Casimir bounds for spins 1/2 on a pentagonal antiprism

All 10 sites have spin s = 1/2. H = Σ J Sᵢ·Sⱼ over 20 bonds:
J = 2 on 1–2, 1–5, 2–3, 3–4, 4–5, 6–7, 6–10, 7–8, 8–9, 9–10
J = 1 on 1–6, 1–7, 2–7, 2–8, 3–8, 3–9, 4–9, 4–10, 5–6, 5–10
Bound E₀, the lowest of its 1024 energies, by splitting H into solvable pieces.

Bounds are rounded outwards (lower ones down, upper ones up). Gaps, the slack and its shares come from the printed numbers.

If H is a sum of pieces, E₀ is at least the sum of their lowest eigenvalues. S(A) sums the spins on the sites A, so S(A)² = Σ s(s+1) + 2Σ Sᵢ·Sⱼ. Two such spins of sizes a and b, coupled to c (written a ⊗ b → c), have S(A)·S(B) = [c(c+1) − a(a+1) − b(b+1)]/2. Images are under the 20 symmetries generated by (2 5)(3 4)(6 7)(8 10), (1 2 3 4 5)(6 7 8 9 10) and (1 6 5 10 4 9 3 8 2 7).

Minimizing each bond, E₀ ≥ −10×2×(1/2)×(1/2 + 1) − 10×(1/2)×(1/2 + 1) = −22.5. That would need S₁·S(2,5,6,7) = −4×0.75 = −3, below its minimum −1.5.

A star is a site with some of its neighbours. A linear program shares the couplings among stars:
  0.5 S₁·S(2,5,6) ≥ −0.5×(1/2)×(3/2 + 1) = −0.625 [20 images]
Pairs in several pieces get their full J: 4×0.5 = 2 on 1–2; 2×0.5 = 1 on 1–6 (and pairs equivalent by symmetry). So E₀ ≥ −20×0.625 = −12.5. No weights do better: ⟨Sᵢ·Sⱼ⟩ = −0.5 on 1–2, 1–5, 2–3, 3–4, 4–5, 6–7, 6–10, 7–8, 8–9, 9–10; −0.25 on 1–6, 1–7, 2–7, 2–8, 3–8, 3–9, 4–9, 4–10, 5–6, 5–10 obeys all such inequalities at this energy. But it makes S(1,2,7)² = 2.25 + 2×(−0.5 − 2×0.25) = 0.25, below its minimum 0.75.

Adding triangles:
  0.75 S₁·S(2,5) ≥ −0.75×(1/2)×(1 + 1) = −0.75 [10 images]
  0.25 S(1,2,7)² ≥ 0.25×(1/2)×(3/2) = 0.1875 [10 images]
Pairs in several pieces get their full J: 2×0.75 + 0.5 = 2 on 1–2; 2×0.5 = 1 on 1–6 (and pairs equivalent by symmetry). Subtract the squares' s(s+1) terms, 7.5×0.75 = 5.625. So E₀ ≥ −10×0.75 + 10×0.1875 − 5.625 = −11.25. Bicliques such as S(1,6)·S(5,7) gain nothing.

S(A)², S(B)² and S(A)·S(B) commute, so mixed pieces are solvable too, bonded or not:
  (3/50) S(1,2,6)·S(3,5,7,10) + (3/50) S(1,2,6)² + (1/200) S(3,5,7,10)² is least at 3/2 ⊗ 2 → 1/2: (3/50)×(−9/2) + (3/50)×(15/4) + (1/200)×6 = −3/200 [20 images]
  −(6/25) S₁·S(3,4,8,9,10) + (1/25) S(3,4,8,9,10)² is least at 1/2 ⊗ 3/2 → 2: −(6/25)×(3/4) + (1/25)×(15/4) = −3/100 [10 images]
  −(2/25) S₁·S(3,4,8,10) + (3/200) S(3,4,8,10)² is least at 1/2 ⊗ 1 → 3/2: −(2/25)×(1/2) + (3/200)×2 = −1/100 [10 images]
  (17/40) S(1…5)² ≥ (17/40)×(1/2)×(3/2) = 51/160; likewise S(6…10)²
  −(3/10) S₁·S(3,4) + (3/40) S(3,4)² is least at 1/2 ⊗ 1 → 3/2: −(3/10)×(1/2) + (3/40)×2 = 0 [10 images]
  (1/100) S₁·S₂ ≥ −(1/100)×(1/2)×(1/2 + 1) = −3/400; likewise S₁·S₅, S₂·S₃, S₃·S₄, S₄·S₅, S₆·S₇, S₆·S₁₀, S₇·S₈, S₈·S₉ and S₉·S₁₀
Pairs in several pieces get their full J: 17/20 + 3/20 + 2×3/25 + 3×2/25 + 8×3/50 + 3/100 + 1/100 = 2 on 1–2; 17/20 + 2/25 + 4×3/50 + 3/100 + 4×1/100 − 2×2/25 − 2×6/25 − 2×3/10 = 0 on 1–3; 2×3/25 + 4×2/25 + 6×3/50 + 2×3/100 + 2×1/100 = 1 on 1–6; 2×3/25 + 2×2/25 + 2×3/50 + 2×3/100 + 6×1/100 − 2×2/25 − 2×6/25 = 0 on 1–8; 8×3/50 − 2×6/25 = 0 on 1–9 (and pairs equivalent by symmetry). Subtract the squares' s(s+1) terms, (247/20)×(3/4) = 741/80. So E₀ ≥ −20×3/200 − 10×3/100 − 10×1/100 + 2×51/160 − 10×3/400 − 741/80 = −47/5.

Any state's mean energy bounds E₀ from above. A collinear state with 2, 4, 6, 8 down frustrates 1–5, 1–7, 2–8, 3–9, 5–10, 9–10 and gives −8×0.5 − 6×0.25 + 4×0.25 + 2×0.5 = −3.5. In a coupled state Sᵢ acts as gᵢS(A) (projection theorem), with g = 1 at first. Joining A to B adds the energy K times the product S(A)·S(B), where K = Σ J gᵢgⱼ over the bonds between them:
  Align S(1,4) to 1: g = 1/2.
  Align S(7,9) to 1: g = 1/2.
  S₂ with S₃, 1/2 ⊗ 1/2 → 0: product (0 − 0.75 − 0.75)/2 = −0.75, K = 2, energy −1.5.
  S₆ with S₁₀, 1/2 ⊗ 1/2 → 0: product (0 − 0.75 − 0.75)/2 = −0.75, K = 2, energy −1.5.
  S(7,9) with S₈, 1 ⊗ 1/2 → 1/2: product (0.75 − 2 − 0.75)/2 = −1, K = 2×2×(1/2) = 2, energy −2; g scales by (2 − 1)/0.75 = 4/3 and −1/3.
  S₅ with S(7,8,9), 1/2 ⊗ 1/2 → 1: product (2 − 0.75 − 0.75)/2 = 0.25, K = 0, energy 0; g scales by 1/2 and 1/2.
  S(1,4) with S(5,7,8,9), 1 ⊗ 1 → 0: product (0 − 2 − 2)/2 = −2, K = 2×2×(1/2)×(1/2) + 2×1×(1/3)×(1/2) = 4/3, energy −8/3.
So E₀ ≤ −2×1.5 − 2 − 8/3 = −23/3, with S = 0.

method | certified E₀ | relative gap to −8.6047
20 bonds | ≥ −22.5000 | 161%
+ 110 stars | ≥ −12.5000 | 45%
+ 10 triangles | ≥ −11.2500 | 31%
+ 10 bicliques | ≥ −11.2500 | 31%
62 pieces as above | ≥ −9.4000 | 9.2%
best mixed pieces found (0.1 s) | ≥ −9.2464 | 7.5%
SDP, ⟨O†O⟩ ≥ 0 for O linear in the spins (5 moments, <0.1 s) | ≥ −14.4529 | 68%
SDP, O quadratic (51 moments, 0.1 s) | ≥ −8.8056 | 2.3%
collinear | ≤ −3.5000 | 59%
coupled | ≤ −7.6666 | 11%
diagonalization (blocks ≤ 90, <0.1 s) | −8.6048 to −8.6047 | 0

Uncertified ⟨Sᵢ·Sⱼ⟩, averaged over images, in the ground state (coupled state in brackets): −0.366 (−0.350) on 1–2, −0.128 (−0.067) on 1–6. The last split's slack, −8.6047 + 9.4 = 0.7953, divides among its pieces by how far their means in that state (from unrounded correlations) exceed their minima:
piece | mean | minimum | share with images
−0.24 S₁·S(3,4,8,9,10) + 0.04 S(3,4,8,9,10)² | −0.0057 | −0.03 | 31%
0.06 S(1,2,6)·S(3,5,7,10) + 0.06 S(1,2,6)² + 0.005 S(3,5,7,10)² | −0.0043 | −0.015 | 27%
−0.3 S₁·S(3,4) + 0.075 S(3,4)² | 0.0177 | 0 | 22%
−0.08 S₁·S(3,4,8,10) + 0.015 S(3,4,8,10)² | 0.002 | −0.01 | 15%
0.01 S₁·S₂ | −0.0037 | −0.0075 | 5%
0.425 S(1…5)² | 0.3210 | 51/160 | 1%
Rounding makes the shares total 101%.

Diagonalization finds S = 0 for the ground state. It puts other total spins, led by 1, above −7.7491, so at least 0.8556 higher.